Weighted cluster bounds for the t–Jz model on the anisotropic triangular lattice at n = 4/5

Spin-½ electrons move on an infinite two-dimensional lattice, and the operators c are projected so that no site is doubly occupied. The bond vectors, in the lattice basis, are of two types:
  α (sides): (1,0), (0,1), with t = −1, Jz = 0.2
  β (one diagonal): (1,1), with t = −0.8, Jz = 0.13
Each site has six bonds.

  H = Σ_bonds [−t T_ij + Jz(Sᶻ_i Sᶻ_j − (1/4) n_i n_j)],

with T_ij = Σ_σ (c†_iσ c_jσ + h.c.), n_i = n_i↑ + n_i↓ and S_i the spin at i. There are n = 4/5 electrons per site, with any magnetization, and e is the ground-state energy per site. How well do clusters of 2 to 10 sites bound e from below?

Bounds are rounded outwards (lower ones down, upper ones up), and a tiny safety margin can shift even round values. Unless stated otherwise, gaps and percentages come from the printed numbers.

Single bonds. Sharing each site's terms equally among its bonds writes H − μ Σ n_i, with μ = 5.4, as a sum of two-site operators h.
  α, 2 per cell: h = T_12 + 0.2 Sᶻ_1 Sᶻ_2 − 0.05 n_1 n_2 − 0.9(n_1 + n_2). With N = 0 to 2 electrons the lowest levels are 0, −1.9 and −1.9.
  β, 1 per cell: h = 0.8 T_12 + 0.13 Sᶻ_1 Sᶻ_2 − 0.0325 n_1 n_2 − 0.9(n_1 + n_2). The levels are 0, −1.7 and −1.865.
A cell has ⟨Σ n_i⟩ = 0.8, so e ≥ 2 × (−1.9) − 1.865 + 5.4 × 0.8 = −1.3450.

Upper bounds come from trial states. Uncorrelated sites, filled at random, have energy −0.0848. A Fermi sea with one fixed spin direction on each site (a net spin of 0.40 per site) gives e ≤ −0.8431. Separate strips holding 5/6 of the bonds, in matrix-product states of bond dimension 50, give e ≤ −0.7748. A gap is the distance from a lower bound to −0.8431, relative to the energy −0.0848 + 0.8431 = 0.7583 gained over the uncorrelated sites.

Anderson's clusters. Averaging a ground state over the lattice's symmetries keeps its energy and gives equivalent terms equal means. So if a cluster operator h has the same total coefficient, for each type of term, as one cell of H − μ Σ n_i, then e − 0.8μ = ⟨h⟩, which is at least the lowest level λ of h over all sectors of particle number and Sᶻ. Each bound has its own best μ, and a cluster's means refer to a mixture of the lowest states of h with the right density. The table gives the lower bound on e when each total is shared equally, and when the shares are optimized. Sites are named by position, so 10 is the site at (1,0).
row | sites | shape | bonds | largest sector | equal weights | optimized | gap | seconds
(a) | 00 01 11 | triangle | 2α 1β | 6 | −1.2543 | −1.2531 | 54% | <0.1
(b) | 00 01 10 11 | two triangles | 4α 1β | 12 | −1.2868 | −1.2311 | 51% | <0.1
(c) | 00 01 02 11 12 | three triangles | 5α 2β | 30 | −1.2756 | −1.2261 | 51% | 0.2
(d) | 00 01 02 10 11 12 | four triangles | 7α 2β | 90 | −1.1822 | −1.1392 | 39% | 0.3
(e) | 00 01 10 11 12 21 | four triangles | 6α 3β | 90 | −1.1592 | −1.1120 | 35% | 0.4
(f) | 00 01 10 11 12 21 22 | six triangles | 8α 4β | 210 | −1.0732 | −1.0200 | 23% | 0.7
(g) | 00 01 02 10 11 12 21 22 | seven triangles | 10α 4β | 560 | −1.0502 | −0.9982 | 20% | 3
(h) | 00 01 02 10 11 12 20 21 22 | eight triangles | 12α 4β | 1680 | −1.0648 | −0.9935 | 20% | 5
(i) | 00 01 02 10 11 12 21 22 23 | eight triangles | 11α 5β | 1680 | −1.0345 | −0.9751 | 17% | 18
(j) | 00 01 02 10 11 12 13 21 22 23 | ten triangles | 13α 6β | 4200 | −1.0361 | −0.9586 | 15% | 27
With equal weights (b), (c), (h) and (j) each lose to some smaller cluster. Optimized, (f) with 7 sites beats every equal-weight row.

Number the sites as listed, from 1. Row (a) has bonds α 12 23, β 13. Its optimized weights, at μ = 5.26, round to
  h = 2(T_12 + T_23)/2 + 0.8 T_13 + 0.4(Sᶻ_1 Sᶻ_2 + Sᶻ_2 Sᶻ_3)/2 + 0.13 Sᶻ_1 Sᶻ_3 − 0.1(n_1 n_2 + n_2 n_3)/2 − 0.0325 n_1 n_3 − 3.4(n_1 + n_3)/2 − 1.86 n_2.
With 0, 1, 2, … electrons the lowest levels are about 0.00, −2.87, −5.462, −5.460. The proved minimum gives e ≥ −5.4617 + 5.26 × 0.8 = −1.2537. A separate certificate, not shown, has less rounded coefficients, and its own minimum over all particle numbers gives −1.2531.

Row (d) has bonds α 12 14 23 25 36 45 56, β 15 26. Its optimized weights, at μ = 2.65, round to
  h = 0.77(T_12 + T_56)/2 + 0.34(T_14 + T_36)/2 + 0.69(T_23 + T_45)/2 + 0.2 T_25 + 0.8(T_15 + T_26)/2 + 0.15(Sᶻ_1 Sᶻ_2 + Sᶻ_5 Sᶻ_6)/2 + 0.04(Sᶻ_1 Sᶻ_4 + Sᶻ_3 Sᶻ_6)/2 + 0.1(Sᶻ_2 Sᶻ_3 + Sᶻ_4 Sᶻ_5)/2 + 0.11 Sᶻ_2 Sᶻ_5 + 0.13(Sᶻ_1 Sᶻ_5 + Sᶻ_2 Sᶻ_6)/2 + 0.02(n_1 n_2 + n_5 n_6)/2 − 0.06(n_1 n_4 + n_3 n_6)/2 − 0.02(n_2 n_3 + n_4 n_5)/2 − 0.04 n_2 n_5 − 0.0325(n_1 n_5 + n_2 n_6)/2 − 0.86(n_1 + n_6)/2 − 1.48(n_2 + n_5)/2 − 0.31(n_3 + n_4)/2.
The levels are about 0.00, −1.29, −2.41, −2.89, −3.258, −3.259, −2.85. The proved minimum gives e ≥ −3.2595 + 2.65 × 0.8 = −1.1395. A separate certificate with less rounded coefficients gives −1.1392.

Row (e) has bonds α 12 13 24 34 45 46, β 14 25 36. Its optimized weights, at μ = 1.94, round to
  h = 0.23(T_12 + T_13)/2 + 0.77(T_24 + T_34)/2 + (T_45 + T_46)/2 + 0.66 T_14 + 0.14(T_25 + T_36)/2 + 0.01(Sᶻ_1 Sᶻ_2 + Sᶻ_1 Sᶻ_3)/2 + 0.19(Sᶻ_2 Sᶻ_4 + Sᶻ_3 Sᶻ_4)/2 + 0.2(Sᶻ_4 Sᶻ_5 + Sᶻ_4 Sᶻ_6)/2 + 0.11 Sᶻ_1 Sᶻ_4 + 0.02(Sᶻ_2 Sᶻ_5 + Sᶻ_3 Sᶻ_6)/2 − 0.02(n_1 n_2 + n_1 n_3)/2 − 0.05(n_2 n_4 + n_3 n_4)/2 − 0.03(n_4 n_5 + n_4 n_6)/2 − 0.57 n_1 n_4 + 0.5375(n_2 n_5 + n_3 n_6)/2 + 0.3 n_1 − 0.63(n_2 + n_3)/2 − 0.95 n_4 − 0.66(n_5 + n_6)/2.
The levels are about 0.00, −1.69, −2.14, −2.50, −2.663, −2.664, −2.19. The proved minimum gives e ≥ −2.6642 + 1.94 × 0.8 = −1.1122. A separate certificate with less rounded coefficients gives −1.1120.

Row (h) has bonds α 12 14 23 25 36 45 47 56 58 69 78 89, β 15 26 48 59. In its certificate, at μ = 1.93, h is the sum over rows of the coefficient times the average of the operators.
operators | equal share | mean at equal shares (uncertified) | optimized coefficient, rounded
T_ij on α bonds, total 2:
  T_12, T_14, T_69, T_89 | 1/3 | −0.23 | 0.32
  T_23, T_36, T_47, T_78 | 1/3 | −0.38 | 0.3
  T_25, T_45, T_56, T_58 | 1/3 | −0.35 | 1.38
T_ij on β bonds, total 0.8:
  T_15, T_59 | 1/2 | −0.33 | 0.68
  T_26, T_48 | 1/2 | −0.51 | 0.12
Sᶻ_i Sᶻ_j on α bonds, total 0.4:
  Sᶻ_1 Sᶻ_2, Sᶻ_1 Sᶻ_4, Sᶻ_6 Sᶻ_9, Sᶻ_8 Sᶻ_9 | 1/3 | −0.04 | 0.02
  Sᶻ_2 Sᶻ_3, Sᶻ_3 Sᶻ_6, Sᶻ_4 Sᶻ_7, Sᶻ_7 Sᶻ_8 | 1/3 | −0.07 | 0.04
  Sᶻ_2 Sᶻ_5, Sᶻ_4 Sᶻ_5, Sᶻ_5 Sᶻ_6, Sᶻ_5 Sᶻ_8 | 1/3 | −0.02 | 0.34
n_i n_j on α bonds, total −0.1:
  n_1 n_2, n_1 n_4, n_6 n_9, n_8 n_9 | 1/3 | 0.65 | −0.06
  n_2 n_3, n_3 n_6, n_4 n_7, n_7 n_8 | 1/3 | 0.59 | −0.07
  n_2 n_5, n_4 n_5, n_5 n_6, n_5 n_8 | 1/3 | 0.52 | 0.03
Sᶻ_i Sᶻ_j on β bonds, total 0.13:
  Sᶻ_1 Sᶻ_5, Sᶻ_5 Sᶻ_9 | 1/2 | −0.04 | 0.11
  Sᶻ_2 Sᶻ_6, Sᶻ_4 Sᶻ_8 | 1/2 | −0.03 | 0.02
n_i n_j on β bonds, total −0.0325:
  n_1 n_5, n_5 n_9 | 1/2 | 0.63 | 0.1975
  n_2 n_6, n_4 n_8 | 1/2 | 0.49 | −0.23
n_i, total −1.93:
  n_1, n_9 | 2/9 | 0.89 | −0.25
  n_2, n_4, n_6, n_8 | 4/9 | 0.75 | −0.15
  n_3, n_7 | 2/9 | 0.85 | −0.12
  n_5 | 1/9 | 0.74 | −1.41
The levels are about 0.00, −1.79, −1.99, −2.17, −2.33, −2.48, −2.539, −2.539, −2.537, −2.18. The proved minimum gives e ≥ −2.5393 + 1.93 × 0.8 = −0.9953. A separate certificate with less rounded coefficients gives −0.9935. Equal weights let ⟨T_15⟩ exceed ⟨T_26⟩ by 0.18, and the optimum brings both to about −0.36.

Reweighting (h) gains 0.0713, or 32% of its gap at equal weights. By the unrounded bounds of separate runs, reweighting only n_i gives 50% of that gain, only n_i n_j gives 46%, only T_ij gives 30% and only Sᶻ_i Sᶻ_j gives 5%. Reweighting all but n_i gives 93%, all but n_i n_j gives 99%, all but T_ij gives 77% and all but Sᶻ_i Sᶻ_j gives 95%.

The gap 0.1504 of (h) splits among the terms of H by the difference of their uncertified means:
term | coefficient per site | mean in the bound | in the best trial state | part of the gap
T_ij on α bonds | 2 | −0.3038 | −0.2756 | 0.0564
T_ij on β bonds | 0.8 | −0.3602 | −0.2621 | 0.0785
Sᶻ_i Sᶻ_j on α bonds | 0.4 | −0.0321 | 0.0000 | 0.0128
n_i n_j on α bonds | −0.1 | 0.6169 | 0.6210 | −0.0004
Sᶻ_i Sᶻ_j on β bonds | 0.13 | −0.0264 | 0.0000 | 0.0034
n_i n_j on β bonds | −0.0325 | 0.6072 | 0.6228 | −0.0005
These approximate parts add up to 0.1502.

Result: −0.9586 ≤ e ≤ −0.8431, a gap of 15%. The lower bound comes from row (j), by a separate certificate that is not shown.